Effective mass along ∇x from the ground state's density, in a body-centred cubic lattice with space group I23

In the infinite continuum, H = −∇² + (∇²√ρ)/√ρ has ground state √ρ, where

ρ = 1 − 0.5 C₁
C₁ = sin 3x sin y sin 2z + cyclic

For small k along ∇x the lowest band is φ|k|². Bound φ = m/m*, which is also a mean-field condensate's superfluid fraction at this density. “+ cyclic” adds the two images, under x → y → z → x, of all the terms before it in its sum.

Bounds and percentage ranges are rounded outwards (lower limits down, upper ones up). Percentages come from the printed numbers.

For periodic u, the state √ρ exp(iκ(x + u)) has energy κ²J, where J = ⟨ρ|∇(x + u)|²⟩ is a mean over the cell. The best u is exact to order κ², so φ = min J. Subdividing the cell proves 0.15 ≤ ρ ≤ 1.85, so φ ≥ 0.15. By Cauchy–Schwarz, any conserved current also gives a lower bound. A uniform one gives φ ≥ 1/⟨1/ρ⟩ ≥ 0.86, and straight streamlines (Leggett) the mean of each line's harmonic mean, φ ≥ 0.87. At fixed x, ρ averages to 1, so no u(x) improves on φ ≤ 1.

Any u has a residual r = ∇·ρ∇(x + u), and correcting it would lower J by exactly ⟨r (−∇·ρ∇)⁻¹ r⟩. Replacing ρ there by its extremes puts the minimum between J − R/0.15 and J − R/1.85, where R = ⟨r (−∇²)⁻¹ r⟩. These 39 waves are needed, with −∇²f = tf:

wave | t | mean square
f₁ = cos 3x sin y sin 2z | 14 | 1/8
f₂ = cos 2x sin 3y sin z | 14 | 1/8
f₃ = cos x sin 2y sin 3z | 14 | 1/8
f₄ = sin 2x | 4 | 1/2
f₅ = sin 2x cos y cos z | 6 | 1/8
f₆ = sin x cos 2y cos z | 6 | 1/8
f₇ = sin x cos y cos 2z | 6 | 1/8
f₈ = sin 3x cos y cos 2z | 14 | 1/8
f₉ = sin 2x cos 3y cos z | 14 | 1/8
f₁₀ = sin x cos 2y cos 3z | 14 | 1/8
f₁₁ = sin 4x | 16 | 1/2
f₁₂ = sin 4x cos y cos z | 18 | 1/8
f₁₃ = sin x cos 4y cos z | 18 | 1/8
f₁₄ = sin x cos y cos 4z | 18 | 1/8
f₁₅ = sin 4x cos 2z | 20 | 1/4
f₁₆ = sin 2x cos 4y | 20 | 1/4
f₁₇ = sin 4x cos 3y cos z | 26 | 1/8
f₁₈ = sin 3x cos y cos 4z | 26 | 1/8
f₁₉ = sin x cos 4y cos 3z | 26 | 1/8
f₂₀ = sin 5x cos 2y cos z | 30 | 1/8
f₂₁ = sin 2x cos y cos 5z | 30 | 1/8
f₂₂ = sin x cos 5y cos 2z | 30 | 1/8
f₂₃ = sin 6x | 36 | 1/2
f₂₄ = sin 5x cos 2y cos 3z | 38 | 1/8
f₂₅ = sin 3x cos 5y cos 2z | 38 | 1/8
f₂₆ = sin 2x cos 3y cos 5z | 38 | 1/8
f₂₇ = sin 6x cos 2y | 40 | 1/4
f₂₈ = sin 2x cos 6z | 40 | 1/4
f₂₉ = sin 5x cos 4y cos z | 42 | 1/8
f₃₀ = sin 4x cos y cos 5z | 42 | 1/8
f₃₁ = sin x cos 5y cos 4z | 42 | 1/8
f₃₂ = sin 5x cos 4y cos 3z | 50 | 1/8
f₃₃ = sin 4x cos 3y cos 5z | 50 | 1/8
f₃₄ = sin 3x cos 5y cos 4z | 50 | 1/8
f₃₅ = sin 6x cos 4z | 52 | 1/4
f₃₆ = sin 4x cos 6y | 52 | 1/4
f₃₇ = sin 6x cos 2y cos 4z | 56 | 1/8
f₃₈ = sin 4x cos 6y cos 2z | 56 | 1/8
f₃₉ = sin 2x cos 4y cos 6z | 56 | 1/8

∇x·∇C₁ = 3 f₁ + 2 f₂ + f₃. So u = 0 has r = −1.5 f₁ − f₂ − 0.5 f₃ and R = 1.5²×(1/8)/14 + 1²×(1/8)/14 + 0.5²×(1/8)/14 ≈ 0.03125, giving 0.791 ≤ φ ≤ 0.984, which gains nothing from below. Next vary u in f₁, f₂ and f₃.

−∇·(C₁∇f₁) = −(3/8) f₅ − (3/8) f₆ + (7/8) f₉ + (7/8) f₁₀ + (9/8) f₁₂ + (9/8) f₁₃ − (13/8) f₁₇ − (13/8) f₁₉ + (15/8) f₂₀ + (15/8) f₂₁ + (9/4) f₂₃ − (19/8) f₂₄ − (19/8) f₂₆ − (5/2) f₂₇ − (21/8) f₂₉ − (21/8) f₃₀ + (25/8) f₃₂ + (25/8) f₃₃ − (13/4) f₃₅ + (7/2) f₃₇
−∇·(C₁∇f₂) = (3/8) f₆ − (3/8) f₇ + (7/8) f₈ − (7/8) f₁₀ + f₁₁ − (9/8) f₁₃ + (9/8) f₁₄ − (5/4) f₁₅ − (13/8) f₁₈ + (13/8) f₁₉ + (15/8) f₂₀ + (15/8) f₂₂ − (19/8) f₂₄ − (19/8) f₂₅ − (21/8) f₂₉ − (21/8) f₃₁ + (25/8) f₃₂ + (25/8) f₃₄ − (13/4) f₃₆ + (7/2) f₃₈
−∇·(C₁∇f₃) = (1/4) f₄ + (3/8) f₅ + (3/8) f₇ + (7/8) f₈ − (7/8) f₉ + (9/8) f₁₂ − (9/8) f₁₄ − (5/4) f₁₆ − (13/8) f₁₇ − (13/8) f₁₈ − (15/8) f₂₁ − (15/8) f₂₂ − (19/8) f₂₅ + (19/8) f₂₆ − (5/2) f₂₈ − (21/8) f₃₀ + (21/8) f₃₁ + (25/8) f₃₃ + (25/8) f₃₄ + (7/2) f₃₉

With coefficients c₁, c₂ and c₃, J = 1 + 0.375 c₁ + 0.25 c₂ + 0.125 c₃ + 1.75 c₁² + 1.75 c₂² + 1.75 c₃². Near its minimum, u = −0.11 f₁ − 0.07 f₂ − 0.04 f₃ has J ≈ 0.9688 and
r = 0.04 f₁ − 0.02 f₂ + 0.06 f₃ − 0.005 f₄ + 0.013125 f₅ + 0.0075 f₆ + 0.005625 f₇ − 0.048125 f₈ − 0.030625 f₉ − 0.0175 f₁₀ − 0.035 f₁₁ − 0.084375 f₁₂ − 0.0225 f₁₃ − 0.016875 f₁₄ + 0.04375 f₁₅ + 0.025 f₁₆ + 0.121875 f₁₇ + 0.089375 f₁₈ + 0.0325 f₁₉ − 0.16875 f₂₀ − 0.065625 f₂₁ − 0.028125 f₂₂ − 0.12375 f₂₃ + 0.21375 f₂₄ + 0.130625 f₂₅ + 0.083125 f₂₆ + 0.1375 f₂₇ + 0.05 f₂₈ + 0.23625 f₂₉ + 0.196875 f₃₀ + 0.039375 f₃₁ − 0.28125 f₃₂ − 0.234375 f₃₃ − 0.171875 f₃₄ + 0.17875 f₃₅ + 0.11375 f₃₆ − 0.1925 f₃₇ − 0.1225 f₃₈ − 0.07 f₃₉.
Then R ≈ 0.00208 (its largest parts being 10% from f₂₃, 9.5% from f₃₂ and 8.0% from f₂₉), so 0.954 ≤ φ ≤ 0.968. The best u has the symmetry of ∇x·∇ρ, and all such waves up to a cutoff give:

symmetrized waves in u | J ≤ | φ ≥ | φ ≤ | width/(1 − φ) | time
33 with t ≤ 14 | 0.969 | 0.955 | 0.968 | 39% | 1 ms
79 with t ≤ 26 | 0.969 | 0.956 | 0.968 | 36% | 2 ms
190 with t ≤ 50 | 0.9671 | 0.9633 | 0.9668 | 10% | 4 ms
299 with t ≤ 68 | 0.9666 | 0.9653 | 0.9665 | 3.6% | 5 ms

So 1.0346 ≤ m*/m ≤ 1.0360. The table's percentages take 1 − φ as 0.0335. Second order in ρ − 1 gives 1 − 0.03125, which is provably too high, by 6.7% to 10.0% of 1 − φ.

Changing the modulation gives:

ρ | second order | certified φ
1 − 0.25 C₁ | 0.9922 | [0.9920, 0.9921]